Chiral Rabi model with a cross-Kerr term: lowest level of a sector

A doublet (σz = ±1, σ₊ = σ₋† = |↑⟩⟨↓|) couples to untruncated oscillators a and b. In units of a's quantum,
H = a†a + 1.25b†b + 0.25σz + 0.05a†a b†b + (aσ₊ + a†σ₋) + (b†σ₊ + bσ₋).
Enclose the lowest energy E among the states that H connects to |0,1,↓⟩ (no quanta in a, one in b).

Bounds are rounded outwards (lower ones down, upper ones up). Gaps, misses and percentage errors come from the printed numbers.

aσ₊ annihilates |0,1,↓⟩, and b†σ₊ and a†σ₋ alternately generate |0,1,↓⟩, |0,2,↑⟩, |1,2,↓⟩, |1,3,↑⟩, |2,3,↓⟩, …. In this chain d(n) = ⟨n|H|n⟩ and β(n) = ⟨n−1|H|n⟩², counting sites from 0.
|j,j+1,↓⟩: d(2j) = j + 1.25(j+1) − 0.25 + 0.05j(j+1) = 0.05j² + 2.3j + 1, β(2j) = j.
|j,j+2,↑⟩: d(2j+1) = j + 1.25(j+2) + 0.25 + 0.05j(j+2) = 0.05j² + 2.35j + 2.75, β(2j+1) = j+2.
Thus d = 1, 2.75, 3.35, 5.15, 5.8, 7.65, 8.35, 10.25, … and β = 0, 2, 1, 3, 2, 4, 3, 5, ….

For any weight q > 0, a link can lower the energy by at most qψ(n)² + (β/q)ψ(n−1)², by a completed square. So H ≥ diag R, with R(n) = d(n) − q(n) − β(n+1)/q(n+1) and q(0) = 0. The weights q(2j) = 2j and q(2j+1) = j+2 give
R(2j) = 0.05j² + 2.3j + 1 − 2j − 1 = 0.05j² + 0.3j,
R(2j+1) = 0.05j² + 2.35j + 2.75 − (j+2) − 0.5 = 0.05j² + 1.35j + 0.25.
So R = 0, 0.25, 0.35, 1.65, 0.8, … and E ≥ R(0) = 0.

Now keep sites 0 to 5 exact. For the tail, q(2j) = 1.25j and q(2j+1) = 1.25(j+2) give
R(2j) = 0.05j² + 2.3j + 1 − 1.25j − 0.8 = 0.05j² + 1.05j + 0.2,
R(2j+1) = 0.05j² + 2.35j + 2.75 − 1.25(j+2) − 0.8 = 0.05j² + 1.1j − 0.55.
Beyond site 5, R(n) ≥ R(7) = 3.2 ≥ x = 0.111, so there the pivots of H − x, eliminated inwards by p(n) = d(n) − x − β(n+1)/p(n+1), are at least q(n). From q(6) = 3.75, rounding down:
p(5): 7.539 − 3/3.75 → 6.739
p(4): 5.689 − 4/6.739 → 5.095
p(3): 5.039 − 2/5.095 → 4.646
p(2): 3.239 − 3/4.646 → 2.593
p(1): 2.639 − 1/2.593 → 2.253
p(0): 0.889 − 2/2.253 → 0.001
All are positive, so E ≥ 0.111. The state ψ = (50, −31, 12, −5, 1) has Σψ² = 3631 and Σdψ² = 2500 + 2642.75 + 482.4 + 128.75 + 5.8 = 5759.7, and the links subtract 2(1550√2 + 372√1 + 60√3 + 5√2) ≥ 5350, so ⟨H⟩ ≤ (5759.7 − 5350)/3631 ≤ 0.113.

The coupling lowers the level by S = d(0) − E ≈ 0.888. Each row is a separate certificate, whose pivots keep more digits than the worked ones.
last site kept | lower (pivots) | upper (chain cut there) | gap/S | time
1 | −0.02 | 0.22 | 0.27 | 2 ms
2 | 0.105 | 0.133 | 0.032 | 2 ms
3 | 0.1094 | 0.1140 | 0.0052 | 3 ms
4 | 0.11190 | 0.11222 | 3.6e-4 | 3 ms
6 | 0.1120074 | 0.1120087 | 1.5e-6 | 3 ms
7 | 0.112007862 | 0.112007934 | 8.1e-8 | 3 ms

The bound 0 misses by 13% of S, of which 81% is ⟨R⟩ − R(0) and 19% the dropped squares. Uncertified, ⟨a†a⟩ ≈ 0.0466, ⟨b†b⟩ ≈ 1.32 and ⟨σz⟩ ≈ −0.449.

Second-order perturbation theory about site 0 gives 1 − 2/1.75 ≈ −0.143, which is too low by 29% of S. Fourth order adds (2/1.75²)(2/1.75 − 1/2.35) ≈ 0.468, and the sum, 0.325, is too high by 24% of S.

With the couplings scaled by λ, new round weights, and the miss and S taken from each row's upper bound:
λ | bound from the least R | E | its miss/S
0.25 | 0.9000 | [0.9302, 0.9303] | 43%
0.5 | 0.6875 | [0.7381, 0.7382] | 19%
1.5 | −0.875 | [−0.711, −0.710] | 9.6%
2 | −2.050 | [−1.676, −1.675] | 14%
3 | −4.825 | [−4.024, −4.023] | 16%